The spin of three strongly repelling electrons on a sawtooth ring of 3 triangles

The six sites have one orbital each, and the nine bonds are 1–2–3, 1–3, 1–4, 1–5, 2–4, 2–6, 3–5 and 3–6. The Hamiltonian is H = −t Σ hᵢⱼ + U Σ nᵢ↑nᵢ↓, where hᵢⱼ = Σσ (c†ᵢσ cⱼσ + h.c.) hops along a bond. Here t = −1, so energies are in units of |t|.

This finite Hubbard model holds three electrons, and E(S) is its lowest energy with total spin S. Which spin does the ground state have at large U, and from which U on can that be proved?

Each U that suffices for the proof is rounded up (after a tiny safety margin that can shift even round values), and any U up to which a trial state wins is rounded down. Ratios come from the printed numbers.

The one-electron levels are −1.61803 (twice), −1.23607, 0.61803 (twice) and 3.23607. The fully polarized state fills the lowest three, for an energy of −4.4721 at any U. Let T be the hopping, P project on states with no doubly occupied site, and Q = 1 − P. At U = ∞ only PTP is left.

S | multiplets in P | in Q | lowest of T | lowest of PTP
1/2 | 40 | 30 | −4.8541 | −3.9394
3/2 | 20 | 0 | −4.4721 | −4.4721

The quartet wins at U = ∞, and since that state feels no repulsion, its energy E* ≈ −4.4721 is an upper bound at every U. For another spin, let γ be the height of PTP above E*, and κ the depth of T below E*, so that Q(H − E*)Q ≥ U − κ. With B = QTP, the Schur complement shows that this spin lies above E* once U > κ + ‖B(PTP − E*)⁻¹B†‖, and more crudely once U > κ + ‖B‖²/γ. For S = 1/2 the crude value is about 0.3820 + 14.62/0.5327. Keeping all of QHQ gives the exact U at which the spin passes E*. Each value is rounded up and verified (0.03 s in all), and covers every larger U.

S | κ | γ | ‖B‖² | U that suffices: crude | with the resolvent | with all of QHQ
1/2 | 0.3820 | 0.5327 | 14.62 | 27.9 | 4.55 | 1.34

So the ground state is a quartet for every U ≥ 1.34. The crude test asks for 21 times that, and the resolvent for 3.4 times. A trial state with S = 1/2 beats E* at U = 1.33 and below. Uncertified values of E(S) − E*, for the spins that depend on U, are:

U | S = 1/2
0.5 | −0.204
1 | −0.070
2 | 0.102
5 | 0.303
10 | 0.404

Other electron numbers N < 6 go the same way.

N | E* | other S | κ | γ | ‖B‖² | U with the resolvent | with all of QHQ
2 | −3.2361 (S = 1) | 0 | 0.0000 | 0.5442 | 13.66 | 3.24 | 0.01
4 | −4.1164 (S = 0) | 1 | 1.9738 | 0.1147 | 15.23 | 36.9 | 33.1
4 | the same | 2 | −0.2623 | 0.2623 | 0.00 | 0 | 0
5 | −3.2361 (S = 5/2) | 1/2 | 4.4721 | 0.3135 | 18.65 | 31.3 | 25.7
5 | the same | 3/2 | 2.2360 | 0.1209 | 14.37 | 33.2 | 29.7